Single positivity conditions for spinless fermions on a graph of seven sites and nine bonds

The c are fermion operators, and n = c†c. There are N particles. Enclose the lowest eigenvalue E₀ of
  (a) H = 4n₁n₂ + 4n₂n₃ + 4n₂n₄ + 4n₂n₅ + 4n₂n₆ + 4n₂n₇ + 4n₅n₆ + 4n₅n₇ + 4n₆n₇ − (c†₁c₂ + c†₂c₃ + c†₂c₄ + c†₂c₅ + c†₂c₆ + c†₂c₇ + c†₅c₆ + c†₅c₇ + c†₆c₇ + h.c.); N = 4
  (b) H = 2n₁n₂ + 2n₂n₃ + 2n₂n₄ + 2n₂n₅ + 2n₂n₆ + 2n₂n₇ + 2n₅n₆ + 2n₅n₇ + 2n₆n₇ − (c†₁c₂ + c†₂c₃ + c†₂c₄ + c†₂c₅ + c†₂c₆ + c†₂c₇ + c†₅c₆ + c†₅c₇ + c†₆c₇ + h.c.); N = 2

Bounds are rounded outwards (lower ones down, upper ones up). Percentages come from the rounded numbers as printed.

(a) H is unchanged by complex conjugation and the site permutations (1 3 4), (1 3), (5 6) and (5 7). Average the ground state over the group that these generate, and write ≃ between operators that then have equal means. Then H ≃ −6c†₁c₂ − 6c†₂c₅ − 6c†₅c₆ + 12n₁n₂ + 12n₂n₅ + 12n₅n₆. The aim is to write this as a constant plus positive multiples of operators P with ⟨P⟩ ≥ 0. Below, |A|² is A†A. The standard conditions D, Q and G are A†A for A made of cc, c†c† and c†c, while T1 and T2 are A†A + AA† for ccc and c†cc.

With inequalities on single sites and bonds, the operators are
  P₁ = Σn − 4 ≃ −4 + 3n₁ + n₂ + 3n₅ (mean 0)
  P₂ = n₁n₂ (D)
  P₃ = (1 − n₁)(1 − n₂) = 1 − n₁ − n₂ + n₁n₂ (Q)
  P₄ = |n₁(1 − n₂) − 2c†₁c₂|² = n₁ + 4n₂ − 5n₁n₂ − (2c†₁c₂ + h.c.) ≃ n₁ + 4n₂ − 4c†₁c₂ − 5n₁n₂
  P₅ = n₂n₅ (D)
  P₆ = |n₂(1 − n₅) − c†₂c₅|² = n₂ + n₅ − 2n₂n₅ − (c†₂c₅ + h.c.) ≃ n₂ + n₅ − 2c†₂c₅ − 2n₂n₅
  P₇ = n₅n₆ (D)
  P₈ = (1 − n₅)(1 − n₆) = 1 − n₅ − n₆ + n₅n₆ ≃ 1 − 2n₅ + n₅n₆ (Q)
  P₉ = |n₅(1 − n₆) − c†₅c₆|² = n₅ + n₆ − 2n₅n₆ − (c†₅c₆ + h.c.) ≃ 2n₅ − 2c†₅c₆ − 2n₅n₆
Then 8H ≃ 30P₁ + 54P₂ + 102P₃ + 12P₄ + 144P₅ + 24P₆ + 63P₇ + 81P₈ + 24P₉ − 63, so E₀ ≥ −63/8 = −7.875.

Allowing triangles and tetrahedra too, the new operators are
  P₁₀ = |n₁(1 − n₂) − 3c†₁c₂|² = n₁ + 9n₂ − 10n₁n₂ − (3c†₁c₂ + h.c.) ≃ n₁ + 9n₂ − 6c†₁c₂ − 10n₁n₂
  P₁₁ = |2n₂(1 − n₅) − c†₂c₅|² = 4n₂ + n₅ − 5n₂n₅ − (2c†₂c₅ + h.c.) ≃ 4n₂ + n₅ − 4c†₂c₅ − 5n₂n₅
  P₁₂ = |c†₂ + c†₅ + c†₆ + c†₇|² = 4 − n₂ − n₅ − n₆ − n₇ − (c†₂c₅ + c†₂c₆ + c†₂c₇ + c†₅c₆ + c†₅c₇ + c†₆c₇ + h.c.) ≃ 4 − n₂ − 3n₅ − 6c†₂c₅ − 6c†₅c₆
  P₁₃ = (n₂ + n₅ + n₆ + n₇ − 1)(n₂ + n₅ + n₆ + n₇ − 2) = 2 − 2n₂ − 2n₅ − 2n₆ − 2n₇ + 2n₂n₅ + 2n₂n₆ + 2n₂n₇ + 2n₅n₆ + 2n₅n₇ + 2n₆n₇ ≃ 2 − 2n₂ − 6n₅ + 6n₂n₅ + 6n₅n₆ (consecutive integers)
  P₁₄ = |c†₅ + c†₆ + c†₇|² = 3 − n₅ − n₆ − n₇ − (c†₅c₆ + c†₅c₇ + c†₆c₇ + h.c.) ≃ 3 − 3n₅ − 6c†₅c₆
Then 16H ≃ 73P₁ + 117P₂ + 235P₃ + 105P₅ + 16P₁₀ + 21P₁₁ + 2P₁₂ + 32P₁₃ + 14P₁₄ − 57, so E₀ ≥ −57/16 = −3.5625.

For an upper bound, take the product (unnormalized; a ket lists its sites' occupations, and its own creation operators stand in the order of those sites):
  |111000⟩ − |110100⟩ − |110010⟩ − |110001⟩ − 7|101100⟩ − 7|101010⟩ − 7|101001⟩ − |011100⟩ − |011010⟩ − |011001⟩ on sites 1, 2, 3, 5, 6 and 7, with ⟨c†₁c₂⟩ = ⟨c†₂c₃⟩ = 3/22, ⟨c†₂c₅⟩ = ⟨c†₂c₆⟩ = ⟨c†₂c₇⟩ = ⟨n₂⟩ = 1/22, ⟨c†₅c₆⟩ = ⟨c†₅c₇⟩ = ⟨c†₆c₇⟩ = 51/154, ⟨n₁n₂⟩ = ⟨n₂n₃⟩ = 2/77, ⟨n₂n₅⟩ = ⟨n₂n₆⟩ = ⟨n₂n₇⟩ = 1/77, ⟨n₅n₆⟩ = ⟨n₅n₇⟩ = ⟨n₆n₇⟩ = 0
  |1⟩ on site 4
The blocks are created one after another. Between two of them, hopping has mean 0, and densities are independent. This gives −4·(3/22) − 6·(1/22) − 6·(51/154) = −216/77 from the hopping and 8·(2/77) + 4·(1/22) + 12·(1/77) = 6/11 from the interaction. So ⟨H⟩ = −174/77 ≤ −2.2597.

Hence −3.5625 ≤ E₀ ≤ −2.2597, a gap of 46% of the energy that the trial state gains by hopping (2.805). Numerically (uncertified) E₀ ≈ −2.4486, so the lower bound has 86% of the slack.

(b) Average as before. Then H ≃ −6c†₁c₂ − 6c†₂c₅ − 6c†₅c₆ + 6n₁n₂ + 6n₂n₅ + 6n₅n₆.

With inequalities on single sites and bonds, the operators are
  P₁ = 2 − Σn ≃ 2 − 3n₁ − n₂ − 3n₅ (mean 0)
  P₂ = n₁n₂ (D)
  P₃ = |2n₁(1 − n₂) − c†₁c₂|² = 4n₁ + n₂ − 5n₁n₂ − (2c†₁c₂ + h.c.) ≃ 4n₁ + n₂ − 4c†₁c₂ − 5n₁n₂
  P₄ = |3n₁(1 − n₂) − c†₁c₂|² = 9n₁ + n₂ − 10n₁n₂ − (3c†₁c₂ + h.c.) ≃ 9n₁ + n₂ − 6c†₁c₂ − 10n₁n₂
  P₅ = n₂n₅ (D)
  P₆ = (1 − n₂)(1 − n₅) = 1 − n₂ − n₅ + n₂n₅ (Q)
  P₇ = |n₂(1 − n₅) − c†₂c₅|² = n₂ + n₅ − 2n₂n₅ − (c†₂c₅ + h.c.) ≃ n₂ + n₅ − 2c†₂c₅ − 2n₂n₅
  P₈ = n₅n₆ (D)
  P₉ = |n₅(1 − n₆) − c†₅c₆|² = n₅ + n₆ − 2n₅n₆ − (c†₅c₆ + h.c.) ≃ 2n₅ − 2c†₅c₆ − 2n₅n₆
Then 3H ≃ 7P₁ + 43P₂ + 3P₃ + P₄ + 30P₅ + 6P₆ + 9P₇ + 36P₈ + 9P₉ − 20, so E₀ ≥ −20/3 ≥ −6.6667.

Allowing triangles and tetrahedra too, the new operators are
  P₁₀ = (1 − n₁)(1 − n₂) = 1 − n₁ − n₂ + n₁n₂ (Q)
  P₁₁ = |n₁(1 − n₂) − c†₁c₂|² = n₁ + n₂ − 2n₁n₂ − (c†₁c₂ + h.c.) ≃ n₁ + n₂ − 2c†₁c₂ − 2n₁n₂
  P₁₂ = |c₂ − c₅ − c₆|² = n₂ + n₅ + n₆ − (c†₂c₅ + c†₂c₆ − c†₅c₆ + h.c.) ≃ n₂ + 2n₅ − 4c†₂c₅ + 2c†₅c₆
  P₁₃ = |2c†₂ + c†₅ + c†₆ + c†₇|² = 7 − 4n₂ − n₅ − n₆ − n₇ − (2c†₂c₅ + 2c†₂c₆ + 2c†₂c₇ + c†₅c₆ + c†₅c₇ + c†₆c₇ + h.c.) ≃ 7 − 4n₂ − 3n₅ − 12c†₂c₅ − 6c†₅c₆
  P₁₄ = (n₂ + n₅ + n₆ + n₇ − 1)(n₂ + n₅ + n₆ + n₇ − 2) = 2 − 2n₂ − 2n₅ − 2n₆ − 2n₇ + 2n₂n₅ + 2n₂n₆ + 2n₂n₇ + 2n₅n₆ + 2n₅n₇ + 2n₆n₇ ≃ 2 − 2n₂ − 6n₅ + 6n₂n₅ + 6n₅n₆ (consecutive integers)
Then 6H ≃ 5P₁ + 69P₂ + 42P₈ + 21P₉ + 3P₁₀ + 18P₁₁ + 6P₁₂ + P₁₃ + 6P₁₄ − 32, so E₀ ≥ −16/3 ≥ −5.3334.

For an upper bound, fill the orthogonal orbitals (2, 3, 2, 2, 2, 2, 2) and (−1, 0, −1, −1, 1, 1, 1). Then γᵢⱼ = ⟨c†ᵢcⱼ⟩ is the sum of vᵢvⱼ/|v|² over the orbitals v, so γ₁₁ = γ₃₃ = γ₄₄ = γ₅₅ = γ₆₆ = γ₇₇ = γ₅₆ = γ₅₇ = γ₆₇ = 19/66, γ₂₂ = 3/11, γ₁₂ = γ₂₃ = γ₂₄ = γ₂₅ = γ₂₆ = γ₂₇ = 2/11. By Wick's theorem, ⟨nᵢnⱼ⟩ = γᵢᵢγⱼⱼ − γᵢⱼ², so ⟨n₁n₂⟩ = ⟨n₂n₃⟩ = ⟨n₂n₄⟩ = ⟨n₂n₅⟩ = ⟨n₂n₆⟩ = ⟨n₂n₇⟩ = 1/22, ⟨n₅n₆⟩ = ⟨n₅n₇⟩ = ⟨n₆n₇⟩ = 0. This gives −12·(2/11) − 6·(19/66) = −43/11 from the hopping and 12·(1/22) = 6/11 from the interaction. So ⟨H⟩ = −37/11 ≤ −3.3636.

Hence −5.3334 ≤ E₀ ≤ −3.3636, a gap of 50% of the energy that the trial state gains by hopping (3.909). Numerically E₀ ≈ −3.4279, so the lower bound has 97% of the slack.